26 spin-polarized electrons on Haldane's sphere at 2l = 49 with V₁, V₃, V₅ and V₇ repulsion

N = 26 spin-polarized electrons share the 50 orbitals of one Landau level on a sphere, a finite shell with l = 49/2. That is the value 2l = 2 N − 3 of the Moore–Read ν = 1/2 state. With n_m the number of pairs of angular momentum 2l − m (m odd), and Haldane's pseudopotentials V_m as coefficients,
H = n₁ + 0.6 n₃ + 0.4 n₅ + 0.2 n₇.
Bound the ground-state energy E.

Bounds are rounded outwards (lower ones down, upper ones up), and the certificate's constant down. Gaps come from the printed numbers, and the shares of the excess are rounded to sum to 100%.

The 25 numbers n_m ≥ 0 sum to 325. Spread evenly over the pair states they give 54.49, the mean energy of all 1.2×10¹⁴ states. The occupations 11100000000111111111111100000000000001111111111000 of the L_z orbitals give E ≤ 47.92. An unrestricted determinant (1 s) gives E ≤ 47.71. Gaps to the best upper bound are given as shares of the 6.78 gained below that mean.

Minimizing ⟨H⟩ over mean n_m, under conditions that every state obeys, bounds E from below. The rank-k density multipole has the square G_k = 26 + 2 Σ R_k(m) n_m ≥ 0, where the 6j symbol in R_k(m) = 50(−1)^m{49/2 49/2 49−m; 49/2 49/2 k} makes it a polynomial in x = (49 − m)(50 − m)/1249.5 − 1: R₁ = x, R₂ = (2499 x² + 2 x − 833)/1664. The 24 holes form h_m = n_m − (1/25) w_m ≥ 0 pairs in a channel of w_m states, so n₁ ≥ 97/25, n₃ ≥ 93/25, n₅ ≥ 89/25 and so on.
The G_k with k ≤ 2 leave the bound at the trivial 0.
With G₁, …, G₃ alone, the minimum 31.62 has n₁ ≈ 31.63, n₉ ≈ 157.37, n₂₇ ≈ 2.82 and n₂₉ ≈ 133.18, where R₃ ≈ 0.401, −0.395, 0.367, 0.266 and G₁ = G₂ = G₃ = 0. Dually, with rounded multipliers, every V_m ≥ 0.1472 + 0.4611 R₁ + 0.4825 R₂ + 0.3059 R₃, and Σ R_k n_m ≥ −13, so E ≥ 325·0.1472 − 13·1.2495 ≥ 31.59.
With G₁, …, G₄ alone, the minimum 34.92 has n₁ ≈ 34.93, n₉ ≈ 144.85, n₂₅ ≈ 73.71, n₂₇ ≈ 51.21 and n₄₉ ≈ 20.30, where R₄ ≈ 0.123, 0.045, −0.318, −0.405, 1.000 and G₁ = G₂ = G₃ = G₄ = 0. Dually, again with rounded multipliers, every V_m ≥ 0.1606 + 0.4241 R₁ + 0.4832 R₂ + 0.3216 R₃ + 0.1018 R₄, so E ≥ 325·0.1606 − 13·1.3307 ≥ 34.89.
With G₁, …, G₈ alone, the minimum 38.77 has n₁ ≈ 19.76, n₃ ≈ 31.68, n₉ ≈ 105.43, n₁₇ ≈ 21.40, n₁₉ ≈ 56.61, n₃₁ ≈ 57.28, n₃₃ ≈ 26.16 and n₄₉ ≈ 6.66, where R₈ ≈ −0.456, 0.221, −0.272, 0.087, −0.151, 0.273, 0.080, 1.000 and G₁ = G₂ = G₃ = G₄ = G₆ = G₇ = G₈ = 0.
With G₁, …, G₁₀ alone, the minimum 39.48 has n₁ ≈ 15.83, n₃ ≈ 39.44, n₉ ≈ 96.69, n₁₇ ≈ 53.05, n₁₉ ≈ 21.39, n₂₇ ≈ 1.61, n₂₉ ≈ 68.24, n₃₇ ≈ 5.28 and n₃₉ ≈ 23.49, where R₉ ≈ −0.437, 0.329, −0.011, −0.260, −0.186, 0.080, −0.164, 0.238, 0.405 and G₁ = G₂ = G₃ = G₄ = G₆ = G₇ = G₈ = G₉ = 0.
Each row gives the bound, and the multipole that its minimum violates most, both from unrounded n_m.
conditions | E ≥ | gap | worst multipole | time
G_k, k ≤ 2 | 0.00 | 704% | G₃ = −309 | 1 ms
G_k, k ≤ 3 | 31.62 | 237% | G₇ = −130 | 3 ms
G_k, k ≤ 4 | 34.92 | 189% | G₇ = −170 | 4 ms
G_k, k ≤ 5 | 34.92 | 189% | G₇ = −170 | 4 ms
G_k, k ≤ 6 | 34.92 | 189% | G₇ = −170 | 5 ms
G_k, k ≤ 8 | 38.77 | 132% | G₉ = −68 | 8 ms
G_k, k ≤ 10 | 39.48 | 121% | G₁₃ = −62 | 10 ms
G_k, k ≤ 12 | 39.53 | 121% | G₁₃ = −98 | 10 ms
G_k, k ≤ 16 | 41.27 | 95% | G₁₉ = −62 | 40 ms
G_k, k ≤ 20 | 41.86 | 86% | G₃₁ = −28 | 90 ms
G_k, k ≤ 28 | 41.92 | 85% | G₂₉ = −23 | 0.3 s
G_k, k ≤ 49 | 42.06 | 83% | all ≥ 0 | 0.6 s
all G_k, holes | 42.14 | 82% | all ≥ 0 | 0.8 s

A rounded certificate for the full linear program subtracts
0.2437 G₁ + 0.2487 G₂ + 0.1502 G₃ + 0.0371 G₄ + 0.0089 G₆ + 0.0335 G₇ + 0.024 G₈ + 0.0396 G₁₂ + 0.0401 G₁₃ + 0.0421 G₁₄ + 0.0085 G₁₅ + 0.0077 G₁₈ + 0.0118 G₁₉ + 0.0003 G₂₀ + 0.0022 G₂₆ + 0.0031 G₂₇ + 0.0011 G₃₁ + 0.005 G₄₀ + 0.0256 G₄₇ + 0.0144 h₁₅ + 0.0001 h₂₇ + 0.0149 h₃₉ + 0.0306 h₄₁ + 0.0166 h₄₃
from H, leaving the constant −24.18132 and pair energies ≥ 0.20395. So E ≥ 325·0.20395 − 24.18132 ≥ 42.10. The best trial state's excess of 5.61 over that sits, by unrounded values, in G₃ (12%), G₂ (12%), G₁₄ (11%), G₁₂ (10%), G₁₃ (10%) and G₇ (6%), with the other 39% in smaller terms. The unrounded certificate, which isn't printed, proves the stronger 42.14.

For cubic O, O†O + OO† has no three-body part, so it constrains the n_m too. Its positivity for O = a†a†a† (T1: 69 blocks up to 8×8, 0.2 s) gives 43.18 (gap 67%). Adding O = a†a†a (T2: 73 blocks up to 25×25, 0.9 s) gives 45.60 (gap 31%). In all, 45.60 ≤ E ≤ 47.71, with the lower bound from the run with T2, whose own certificate isn't printed.

The mean n_m for m ≤ 19 at each optimum, and the structure factor from all the unrounded n_m (uncertified):
m | x | spread evenly | linear program | + T1, T2 | best trial
1 | 0.88 | 25.73 | 15.41 | 16.43 | 22.17
3 | 0.73 | 24.67 | 37.54 | 32.51 | 20.00
5 | 0.58 | 23.61 | 6.46 | 14.98 | 21.17
7 | 0.45 | 22.55 | 8.13 | 18.37 | 25.38
9 | 0.31 | 21.49 | 60.16 | 36.34 | 26.42
11 | 0.19 | 20.43 | 20.97 | 23.24 | 24.31
13 | 0.07 | 19.37 | 20.92 | 18.82 | 21.08
15 | −0.05 | 18.31 | 2.76 | 12.09 | 17.93
17 | −0.15 | 17.24 | 11.14 | 15.53 | 15.31
19 | −0.26 | 16.18 | 21.93 | 18.03 | 13.30
G_k/26 for k = 1, …, 12, linear program: 0, 0, 0, 0, 1.96, 0, 0, 0, 0.77, 3.71, 0.69, 0.
+ T1, T2: 0.01, 0.04, 0.09, 0.24, 1.04, 0.45, 0.35, 0.45, 0.90, 1.98, 0.78, 0.42.
Best trial: 0.04, 0.10, 0.17, 0.27, 1.61, 0.35, 0.40, 0.45, 0.56, 0.53, 0.64, 0.57.

Adding ⟨H⟩ ≤ 47.71 and extremizing each quantity proves that every ground state has 10.94 ≤ ⟨n₁⟩ ≤ 27.66, 11.48 ≤ ⟨n₃⟩ ≤ 40.42, 0.89 ≤ ⟨G₅⟩ ≤ 60.29 and G₁ ≤ 9.49. As L(L + 1) = 624.75 G₁, its angular momentum is L ≤ 76, out of a possible 312.